From density inequalities to an energy bound: Cr¹⁶⁺

Cr¹⁶⁺ (oxygen-like chromium) has 8 electrons and a fixed nucleus, with H = Σᵢ(−½∇ᵢ² − 24/rᵢ) + W (continuum, nonrelativistic, atomic units), where W sums 1/rᵢⱼ over 28 pairs. A state with density ρ has kinetic energy T ≥ K∫ρ^(5/3) with K = 2.235 (Lieb–Thirring, with Frank, Hundertmark, Jex and Nam's constant), and ⟨W⟩ ≥ D(ρ) − C∫ρ^(4/3) with C = 1.68 (Lieb–Oxford), where D is the Hartree energy. Use them to bound Cr¹⁶⁺'s lowest energy E.

Bounds are rounded outwards (lower ones down, upper ones up). Gaps and percentages come from the printed numbers.

The Hartree–Fock determinant 1s² 2s² 2p⁴ ³P gives E ≤ −879.9. It has T = 879.9 against K∫ρ^(5/3) = 615.7, and a repulsion 31.0 below its Hartree energy against the allowance C∫ρ^(4/3) = 63.2 (ρ spherically averaged). So Lieb–Thirring gives away 264.2, or 30% of T, and Lieb–Oxford 32.2.

Without W, Lieb–Thirring gives E ≥ −1.471 × 24² × 8^(1/3) ≥ −1695, where the exact shells give −24²(2/2 + 6/8) ≥ −1008.0. To keep W, use D(ρ) ≥ ∫Vρ − D(σ), which drops D(ρ − σ) ≥ 0. Here σ is a sum of Gaussians of charges q and radii a, with the potential V = Σq erf(r/a)/r. Then E ≥ 8μ − D(σ) + ∫min[Kρ^(5/3) − Cρ^(4/3) − (24/r − V + μ)ρ], minimized over ρ at each point. With (q, a) = (0.08, 0.0042), (0.52, 0.02), (1.83, 0.061), (5.55, 0.16) and μ = −42, E ≥ −1562. That is still 554 below the bare shells.

Instead, apply Lieb–Thirring only to a share ε of T, just to tame the concave term, and keep the rest exact. As f(ρ) = εKρ^(5/3) − Cρ^(4/3) ≥ −C²ρ/(4εK), that costs about εT + 8C²/(4εK) = 879.9ε + 2.53/ε, which suggests ε ≈ 0.054. The full bound is best at ε = 0.052, which leaves 8 electrons in h = −0.474∇² − 24/r + V − C²/(0.208K), a shift of about 6.07. Then (q, a) = (0.53, 0.027), (1.39, 0.058), (6.08, 0.22) gives D(σ) ≤ 155.79 (the unrounded sum of self-energies near 4.15, 13.3, 67.0 and cross terms near 13.0, 16.4, 41.9) and, per electron, the lower bounds 1s² −248.91, 2s² −50.65, 2p⁴ −47.39, so E ≥ −788.68 − 155.79 ≥ −944.5.

A better line under f is a tangent to its convex envelope g, taken at the local value of σ: f(ρ) ≥ g(σ) + g′(σ)(ρ − σ). For ε = 0.066, g = f above ρ = (C/(2εK))³ = 185, where the determinant has about 1.8 electrons. Now h = −0.467∇² − 24/r + V + g′(σ), with (q, a) = (0.04, 0.013), (0.56, 0.03), (1.22, 0.059), (6.08, 0.21). The tables give its terms at a few radii (adding V's parts as rounded), and then its filled levels beside the unscreened ones.

r | σ | V | g′(σ)
0.05 | 863 | 0.8 + 11.0 + 18.8 + 32.1 = 62.7 | 0.958
0.1 | 154 | 0.4 + 5.6 + 12.0 + 30.4 = 48.4 | −4.78
0.2 | 47.6 | 0.2 + 2.8 + 6.1 + 25.0 = 34.1 | −4.78
0.5 | 0.407 | 0.08 + 1.12 + 2.44 + 12.15 = 15.79 | −4.78

subshell | electrons | −24²/(1.868n²) | determinant's orbital energy | level ≥
1s | 2 | −308 | −245 | −242.77
2s | 2 | −77.1 | −46.9 | −49.48
2p | 4 | −77.1 | −44.0 | −46.75

With D(σ) ≤ 155.63 (the unrounded sum of self-energies near 0.0491, 4.17, 10.1, 70.2 and cross terms near 0.773, 0.911, 1.30, 11.6, 18.1, 38.4) and ∫[σg′(σ) − g(σ)] ≤ 10.94, E ≥ −771.50 − 155.63 − 10.94 ≥ −938.1. Other shares, with σ refitted, give:

ε | constant shift: E ≥ | tangent: E ≥ | gain
0.02 | −992.9 | −992.9 | none
0.03 | −959.8 | −959.5 | 0.3
0.1 | −968.9 | −943.0 | 25.9
0.3 | −1221.7 | −1005.1 | 216.6

Evaluating each step in the determinant splits the gap (uncertified):

step | constant, ε = 0.052 | tangent, ε = 0.066
Lieb–Oxford | 32.2 | 32.2
Lieb–Thirring on εT | 13.7 | 17.4
replacing f by a line | 17.4 | 7.5
D(ρ − σ) | 0.1 | 0.1
the rest (orbital relaxation, mesh and rounding) | 1.2 | 1.0

The pointwise, constant and tangent bounds miss the determinant by 78%, 7.3% and 6.6% of its energy. In the last, Lieb–Oxford causes 55% of the gap. The bound −938.1 closes 55% of the bare shells' gap. Onsager's smearing, which needs no share of T, gives the best bound, E ≥ −904.3. The pointwise, constant and tangent bounds took 0.5, 1 and 4 seconds, but the constant one started from the σ of Onsager's bound, which took 3.